The hyperfine ground state of an organic triplet with 13 nuclei

A spin 1, S₁, has H = Σ A S₁·I (model values, MHz) with 2 × ¹H (I = 1/2, A = 60), 2 × ¹H (I = 1/2, A = 24), 2 × ¹H (I = 1/2, A = 4), 4 × ¹⁴N (I = 1, A = 1), 1 × ¹³C (I = 1/2, A = −2) and 2 × ¹⁴N (I = 1, A = −12). Bound the lowest energy E₀.

Bounds are rounded outwards (lower ones down, upper ones up), term by term in the sums for δ. Errors come from the printed bounds.

E₀ is at least the sum of the minima of H's parts, and for spins a ≤ b a dot product lies between −a(b+1) and ab. Nucleus by nucleus, E₀ ≥ −2×60×(1/2)×(1 + 1) − 2×24×(1/2)×(1 + 1) − 2×4×(1/2)×(1 + 1) − 4×1×1×(1 + 1) − 2×1×(1/2) − 2×12×1×1 = −209.

Call the groups' total spins S₂ to S₇. A star of bonds has no sign problem, so by Perron–Frobenius the ground state has each at its largest size, K = 2×1/2 = 1 for S₂, 2×1/2 = 1 for S₃, 2×1/2 = 1 for S₄, 4×1 = 4 for S₅, 1/2 for S₆ and 2×1 = 2 for S₇. Lieb–Mattis gives its total spin, S = |1 + 1 + 1 + 4 − 1/2 − 2 − 1| = 7/2. The collinear state gives E₀ ≤ −1×(60×1 + 24×1 + 4×1 + 1×4 + 2×1/2 + 12×2) = −117, and group by group E₀ ≥ −60×1×(1 + 1) − 24×1×(1 + 1) − 4×1×(1 + 1) − 1×1×(4 + 1) − 2×1×(1/2) − 12×1×2 = −206.

Slice the couplings into nested layers, each with one coupling to a sum of spins S(…):
  36 S₁·S₂ ≥ −36×1×(1 + 1) = −72
  20 S₁·S(2,3) ≥ −20×1×(2 + 1) = −60
  3 S₁·S(2,3,4) ≥ −3×1×(3 + 1) = −12
  S₁·S(2,3,4,5) ≥ −1×1×(7 + 1) = −8
  −2 S₁·S₆ ≥ −2×1×(1/2) = −1
  −12 S₁·S₇ ≥ −12×1×2 = −24
So E₀ ≥ −177.

The negative couplings give at least −25, and the positive ones can be treated better. Split S₁ into 2 spins 1/2, and minimize each alone. For spin 1/2 and A > 0 the ground state has every group up and the central spin down, mixed with single flip-flops. Its energy is −ΣAK/2 − δ, where the secular equation reads δ = Σ A²K/(2ΣAK + 2δ − A). Here 2ΣAK = 184 and A²K = 60²×1 = 3600, 24²×1 = 576, 4²×1 = 16, 1²×4 = 4. The right side falls with δ, so upper and lower bounds alternate, starting from half the largest A:
  δ ≤ 30 gives δ ≥ 3600/184 + 576/220 + 16/240 + 4/243 ≥ 19.56 + 2.61 + 0.06 + 0.01 = 22.24
  δ ≥ 22.24 gives δ ≤ 3600/168.48 + 576/204.48 + 16/224.48 + 4/227.48 ≤ 21.37 + 2.82 + 0.08 + 0.02 = 24.29
  δ ≤ 24.29 gives δ ≥ 3600/172.58 + 576/208.58 + 16/228.58 + 4/231.58 ≥ 20.859 + 2.761 + 0.069 + 0.017 = 23.706
  δ ≥ 23.706 gives δ ≤ 3600/171.412 + 576/207.412 + 16/227.412 + 4/230.412 ≤ 21.003 + 2.778 + 0.071 + 0.018 = 23.87
So E₀ ≥ −25 − 2×(184/4 + 23.87) = −164.74.

From above, couple spins of sizes a and b to c (a ⊗ b → c), step by step. In a coupled state Sᵢ acts as gᵢS(X) (projection theorem), with g = 1 at first. Joining X to Y adds the energy G times the product S(X)·S(Y), where G = Σ A gᵢgⱼ over the bonds between them:
  Align S(2,3) to 2: g = 1/2.
  Align S(4,5) to 5: g = 1/5 for spin 1 and 4/5 for spin 4.
  S₁ with S(2,3), 1 ⊗ 2 → 1: product (2 − 2 − 6)/2 = −3, G = 60×(1/2) + 24×(1/2) = 42, energy −126; g scales by (2 − 3)/2 = −1/2 and 3/2.
  S(1,2,3) with S₇, 1 ⊗ 2 → 1: product (2 − 2 − 6)/2 = −3, G = −12×(−1/2) = 6, energy −18; g scales by (2 − 3)/2 = −1/2 and 3/2.
  S(4,5) with S₆, 5 ⊗ 1/2 → 9/2: product (24.75 − 30 − 0.75)/2 = −3, G = 0, energy 0; g scales by (30 − 3)/24.75 = 12/11 and −1/11.
  S(1,2,3,7) with S(4,5,6), 1 ⊗ 9/2 → 7/2: product (15.75 − 2 − 24.75)/2 = −5.5, G = 4×(12/55)×(1/4) + 1×(1/4)×(48/55) − 2×(−1/11)×(1/4) = 53/110, energy −2.65.
So E₀ ≤ −126 − 18 − 2.65 = −146.65, with S = 7/2.

Diagonalizing 541 states certifies −155.76 ≤ E₀ ≤ −155.75 MHz. Measured from the upper end, and relative to the 38.75 that it gains below the collinear state, the errors are 137% for nuclei, 130% for groups, 55% for layers, 23% for δ and 23% for the coupled state. At total Sᶻ = 7/2, ⟨Sᶻ⟩ ≈ −0.446 for S₁, 0.465 for S₂, 0.593 for S₃, 0.785 for S₄, 3.805 for S₅, −0.380 for S₆ and −1.323 for S₇, which add up to it apart from rounding.